Relaxation rate of a birth–death process with pairwise autocatalysis

A count n = 0, 1, 2, … rises by one at rate b(n) = 3 + 0.1n(n − 1) (inflow + pairwise autocatalysis) and falls by one at rate d(n) = 0.2n(n + 1) + 4 min(n, 1) (recombination with an excess partner + service). Bound the generator's gap Δ, with no cut-off on n.

Bounds are rounded outwards (lower ones down, upper ones up), and the constant B in Hardy's inequality is rounded up. Percentages come from the printed bounds.

For any observable f, the differences f(n+1) − f(n) decay under a tridiagonal matrix whose row n is −d(n), a(n) = b(n) + d(n+1), −b(n+1). Constants drop out, so its lowest level is Δ. A positive trial vector with successive ratios v(n) gives Chen's Barta-type bound Δ ≥ inf κ(n), κ = a(n) − d(n)/v(n−1) − b(n+1)v(n).
With v = 1, κ = 0.2n + 0.4 for n ≥ 1, and runs 4.4, 0.6, 0.8, 1, 1.2, 1.4, …. Its least value is at n = 1, so Δ ≥ 3/5.
With v = 6/5, κ = (n² + 16n + 35)/75 for n ≥ 1, and runs 3.8, 52/75, 71/75, 92/75, 23/15, 28/15, …. Its least value is at n = 1, so Δ ≥ 52/75.

From π(n+1)/π(n) = b(n)/d(n+1), the equilibrium π runs 0.413, 0.281, 0.162, 0.081, 0.037, 0.015, 0.0062, 0.0024, …, with median 1. Hardy's inequality gives Δ ≥ 1/(4B), where B is the largest product of a tail's probability and the resistance Σ1/(πb) between it and the median. From the unrounded π, the largest on each side are 1/b(0) = 1/3 for n = 0 and 0.1433 × 3.109 for n ≥ 3. So Δ ≥ 1/(4 × 0.446) ≥ 0.560.

To force κ ≥ x, take p(n) = b(n+1)v(n) from the pivots p(n) = a(n) − x − b(n)d(n)/p(n−1):
n | b | d | a | p at x = 1.6, rounded down | at 1.61, up
0 | 3 | 0 | 7.4 | 5.8 | 5.79
1 | 3 | 4.4 | 8.2 | 4.324 | 4.311
2 | 3.2 | 5.2 | 9.6 | 4.151 | 4.131
3 | 3.6 | 6.4 | 11.6 | 4.449 | 4.413
4 | 4.2 | 8 | 14.2 | 5.047 | 4.977
5 | 5 | 10 | 17.4 | 5.893 | 5.744
6 | 6 | 12.4 | 21.2 | 6.974 | 6.638
7 | 7.2 | 15.2 | 25.6 | 8.307 | 7.504
8 | 8.6 | 18.4 | 30.6 | 9.951 | 7.903
9 | 10.2 | 22 | 36.2 | 12.04 | 6.196
10 | 12 | 26 | 42.4 | – | −9.565
As p(9) ≥ b(10), continue with v = 1. Then κ(10 + j) − 1.6 ≥ 0.2j + 0.8 ≥ 0, so Δ ≥ 1.6. The pivot −9.565 shows that a finite block has a level at or below 1.61, so Δ ≤ 1.61.

The same two tests, with x optimized:
pivots kept | tail v | Δ ≥ | Δ ≤ | width over the best upper bound | seconds
3 | 11/9 | 1.23 | 2.85 | 101% | 0.02
5 | 21/20 | 1.573 | 1.94 | 23% | 0.02
8 | 1 | 1.5967 | 1.650 | 3.3% | 0.02
11 | 1 | 1.60135 | 1.6078 | 0.40% | 0.02
14 | 1 | 1.60205 | 1.60272 | 0.042% | 0.02
16 | 1 | 1.60211 | 1.60226 | 0.0094% | 0.02
19 | 1 | 1.60213 | 1.60215 | 0.0012% | 0.02

So 1.60213 ≤ Δ ≤ 1.60215, a width of 0.0012% of the upper bound. Hardy reaches 35% of that bound, and v = 6/5 reaches 43%. The test function n has ⟨b⟩/Var n ≈ 3.195/1.791, about 1.11 times that bound (uncertified).